Ground-space overlaps and the gap of a 5-state chain with a matrix-product ground state

On an infinite chain with the states |0⟩, |1⟩, |2⟩, |3⟩, |4⟩, Ω has amplitudes ⋯A(s₁)A(s₂)⋯, where
A(0) = [[0,0,0], [0,1,1], [0,1,0]]
A(1) = [[0,1,1], [1,0,0], [1,0,0]]
A(2) = [[0,0,1], [0,0,0], [−1,0,0]]
A(3) = [[0,0,0], [0,1,−1], [0,1,−1]]
A(4) = [[0,0,0], [0,1,1], [0,1,−1]]
In H = Σhᵢ, each h projects 2 adjacent sites on the kernel of their density matrix in Ω. Bound the bulk gap Δ.

All bounds are rounded outwards (lower ones down, upper ones up). Percentages come from the printed bounds.

The entries of A(s₁)A(s₂) give the 2-site states that occur in Ω:
(1,1): 2|11⟩ − |12⟩ + |21⟩ − |22⟩
(1,2): 2|10⟩ + 2|13⟩ + 2|14⟩ + |20⟩ + |23⟩ + |24⟩
(1,3): |10⟩ − 2|13⟩ − |23⟩ − |24⟩
(2,1): 2|01⟩ − |02⟩ + |32⟩ + 2|41⟩ − |42⟩
(2,2): 2|00⟩ + 2|03⟩ + 2|04⟩ + |11⟩ + 2|40⟩ + 2|43⟩ + 2|44⟩
(2,3): |00⟩ − 2|03⟩ + |11⟩ + |12⟩ + |30⟩ + 2|34⟩ + |40⟩ − 2|43⟩
(3,1): |01⟩ + |32⟩ + |42⟩
(3,2): |00⟩ + |03⟩ + |04⟩ + |11⟩ − |21⟩
(3,3): |00⟩ − |03⟩ + |04⟩ + |11⟩ + |12⟩ − |21⟩ − |22⟩ + |30⟩ + 2|34⟩ + |40⟩ + 2|44⟩
They span 9 of 25 dimensions. Products of length 2 span all 3×3 matrices and 3 sites have exactly 9 zero-energy states. So on any longer stretch those differ only by their end indices, and Ω is the infinite chain's only one.

Lower bounds. Let εₘ be the least nonzero level of m consecutive terms with open ends. Terms more than 1 apart commute, so their products are ≥ 0, and ‖h‖ ≤ 1. Squaring the block and adding its translates, as Knabe did, then gives Δ ≥ (mεₘ − 1)/(m − 1), which no length below makes positive. A semidefinite program also finds a γ for which H² − γH splits into positive m-term pieces and positive distant products, so Δ ≥ γ.
m | largest matrix | εₘ ≥ | unknowns in the program | γ | seconds
2 | 50 | 0.1077 | 46 | fails (≈ −0.34) | 0.07
3 | 240 | 0.1069 | 2100 | 0.00846 | 6
4 | 1034 | 0.0973 | – | not run | 2

The transfer map E(X) = ΣA(s)XA(s)ᵀ is [[0,1,1,1,2], [1,3,1,1,3], [1,3,−2,1,0], [1,3,1,−2,0], [2,3,−2,−2,2]] on X₁₁,X₂₂,X₂₃,X₃₂,X₃₃ and [[0,0,1,1], [0,0,1,0], [1,1,0,0], [1,0,0,0]] on X₁₂,X₁₃,X₂₁,X₃₁. From (x + 3)(x − 6)(x² + x − 1)(x² − x − 1)(x³ + 2x² − 9x − 2) = 0 its top eigenvalue is λ = 6, with left eigenvector L = [[33,0,0], [0,70,−5], [0,−5,69]] and right R = [[1,0,0], [0,2,1], [0,1,1]]. The next in modulus is −4.084, so the correlation length is 2.60.

Inner products of n-site ground states are entries of Eⁿ, here block by block:
E²: [[7,15,−4,−4,7], [11,25,−3,−3,17], [2,7,9,0,11], [2,7,0,9,11], [3,5,3,3,17]]; [[2,1,0,0], [1,1,0,0], [0,0,2,1], [0,0,1,1]]
E³: [[21,49,12,12,73], [53,119,5,5,131], [38,83,−31,−4,47], [38,83,−4,−31,47], [45,87,−29,−29,55]]; [[0,0,3,2], [0,0,2,1], [3,2,0,0], [2,1,0,0]]
They fix δ = ‖G_XY G_YZ − G_XYZ‖, where G projects on the zero-energy states of adjacent stretches X, Y, Z. Following Fannes, Nachtergaele and Werner, cover the chain by blocks XY of m terms, s = |X| = |Z| sites apart. Each is at least εₘ(1 − G), and those projectors add up to an operator with gap at least 1 − 2δ. Averaging over the s placements gives Δ ≥ (s/m)εₘ(1 − 2δ):
2+1+2 sites: δ ≤ 0.782, no bound
2+2+2 sites: δ ≤ 0.467, Δ ≥ (2/3)·0.1069·0.066 ≥ 0.00470
3+2+3 sites: δ ≤ 0.487, Δ ≥ (3/4)·0.0973·0.026 ≥ 0.00189
Nachtergaele's martingale method instead sorts an excitation by the leftmost site Z at which it leaves the ground space. If YZ has n sites and m terms, X is infinite and δ√n < 1, then Δ ≥ εₘ(1 − δ√n)²/m:
∞+2+1 sites: δ ≤ 0.476, δ√3 ≤ 0.825, Δ ≥ 0.1077·0.175²/2 ≥ 0.00164
∞+3+1 sites: δ ≤ 0.319, δ√4 ≤ 0.638, Δ ≥ 0.1069·0.362²/3 ≥ 0.00466
∞+4+1 sites: δ ≤ 0.212, δ√5 ≤ 0.475, Δ ≥ 0.0973·0.525²/4 ≥ 0.00670

One site has density matrix [[458,0,0,129,399], [0,294,2,0,0], [0,2,102,0,0], [129,0,0,129,129], [399,0,0,129,409]]/1392. A single mode Σₓe^(ikx)(Oₓ − ⟨O⟩)Ω is orthogonal to Ω, so Δ is at most its energy f/S, where f and S are the Fourier sums over all x of ⟨O₀†HOₓ⟩ and of the connected Cₓ = ⟨O₀†Oₓ⟩. Cₓ and S come from unrounded values. The 9 best distinct bounds from the |s⟩⟨t|, with k the best multiple of π/2 or π/3 for each O:
O | ⟨O⟩ | C₀, C₁, C₂ | f | k | S | Δ ≤
|0⟩⟨3| | 43/464 | 0.0841, −0.00859, 0.00815 | 0.08633 | π | 0.1496 | 0.578
|1⟩⟨0| | 0 | 229/696, 0, 0.0271 | 0.1436 | 0 | 0.3874 | 0.371
|1⟩⟨2| | 1/696 | 0.0733, −0.0193, 0.00712 | 0.06557 − 0.009398 cos k | π | 0.1565 | 0.480
|1⟩⟨3| | 0 | 43/464, 0, 43/16704 | 0.0596 | 0 | 0.0981 | 0.608
|1⟩⟨4| | 0 | 409/1392, 0, 0.0155 | 0.176 | 0 | 0.328 | 0.537
|3⟩⟨0| | 43/464 | 0.320, −0.00859, 0.00815 | 0.3592 + 0.1448 cos k | π | 0.3860 | 0.556
|3⟩⟨3| | 43/464 | 0.0841, −0.00859, 0.00428 | 0.08630 | π | 0.1345 | 0.642
|3⟩⟨4| | 43/464 | 0.285, −0.00859, 0.00688 | 0.35473 + 0.11681 cos k | π | 0.34578 | 0.689
|4⟩⟨3| | 43/464 | 0.0841, −0.00859, 0.00688 | 0.08759 | π | 0.1446 | 0.606
Optimizing a plane wave of one tensor that replaces the A's on 1, 2, 3 sites (36, 180, 900 parameters, 6 s) gives Δ ≤ 0.0406, 0.0359, 0.0352 at k = π.

So 0.00846 ≤ Δ ≤ 0.0352, a width of 76% of the upper bound. Overlapping blocks reach 13% of the upper bound, and the martingale method 19%.